A one-dimensional atom ABC with contact forces

The real line holds one particle A of mass 5 and charge −1, one particle B of mass 1 and charge −1 and a fixed centre C of charge 3. H = Σpᵢ²/2mᵢ + Σgᵢⱼδ(xᵢ − xⱼ) over three pairs (ħ = 1), with the charges' products g(AB) = 1, g(AC) = −3 and g(BC) = −3. Is ABC stable, and where is the bottom E of its spectrum?

Decimal bounds, including those on the margin of stability, are rounded outwards (lower ones down, upper ones up). Percentages come from the printed bounds.

A pair of reduced mass μ has the cusp exp(−κ|x|), with κ = −μg: κ(AB) = −1 × 5/6 = −5/6, κ(AC) = 3 × 5 = 15 and κ(BC) = 3 × 1 = 3. So AC is bound at −½ × 15 × 3 = −45/2 and BC is bound at −½ × 3 × 3 = −9/2.

Share each particle's kinetic energy equally among its attractive pairs (one for A, one for B), which then have reduced masses μ(AC) = 5 and μ(BC) = 1. Dropping the AB repulsion leaves E ≥ −Σμg²/2 = −27.

Barta: E is at least the least Hψ/ψ of any positive ψ. The product ψ of the three cusps cancels every δ, and decays in each gap at the rate a = Σκ of the pairs spanning it. With vᵢ = −∂ᵢ ln ψ/mᵢ, the three orderings up to reflection have
ordering | a | v | Hψ/ψ = −Σ½mv² | probability
ABC | 85/6, 18 | −17/6, −23/6, 0 | −1445/72 − 529/72 = −329/12 | 13/206
ACB | 85/6, 13/6 | −17/6, 0, 13/6 | −1445/72 − 169/72 = −269/12 | 54/103
BAC | 13/6, 18 | −13/6, −19/6, 0 | −169/72 − 1805/72 = −329/12 | 85/206
The least value, in ABC and BAC, proves E ≥ −329/12 ≥ −27.4167. The probabilities go as 1/Πa, and averaging gives E ≤ −30647/1236 ≤ −24.7953.

The v need not be a gradient. Squaring ∂ᵢ + mᵢvᵢ proves E ≥ −max Σ½mv² whenever the separation speeds of two neighbours, before and after their exchange, add up to at least −2g: −2 for AB, 6 for AC and 6 for BC. The centre C keeps v = 0. The optimum rounds to this, with v reversed and negated in mirror images.
ordering | v | Σ½mv²
ABC | −2.68, −3.72, 0 | 24.8752
ACB | −2.98, 0, 2.28 | 24.8002
BAC | −2.06, −3.02, 0 | 24.9228
In ACB, for instance, AC has 2.98 + 3.02 = 6 with CAB and CB has 2.28 + 3.72 = 6 with ABC. Hence E ≥ −24.9228.

For an upper bound, let the rate in a gap depend freely on the two groups that it separates: a = 14.5 for A–BC, 2.2 for B–AC and 17.7 for C–AB.
ordering | probability | v | Σ½mv² | contacts Σga
ABC | 0.0640 | −2.9, −3.2, 0 | 26.15 | 14.5 − 53.1 = −38.6
ACB | 0.5145 | −2.9, 0, 2.2 | 23.45 | −43.5 − 6.6 = −50.1
BAC | 0.4215 | −2.2, −3.1, 0 | 26.45 | 2.2 − 53.1 = −50.9
The unrounded entries give E ≤ −24.8195, and sums of 3, 8 and 24 such functions give −24.8289, −24.8384 and −24.8400 (0.51 s).

Against E ≤ −24.8400, relative gaps are 8.7% for shared kinetic energy, 10% for Barta and 0.074% for the unrounded v, whose bound is −24.8585 (7 ms). Dropping the AB repulsion lowers that to −27.000. Uncertified, the optimum's multipliers (and the trial state) give probability 0.499 (0.506) to ACB, 0.434 (0.429) to BAC and 0.067 (0.065) to ABC, while ⟨δ⟩ is 1.78 (1.82) for AB, 14.89 (14.89) for AC and 2.28 (2.27) for BC.

Thresholds are −45/2 for B + AC, −9/2 for A + BC and 0 for C + AB. So ABC is stable, by at least 2.3400 and at most 2.3585, against B + AC.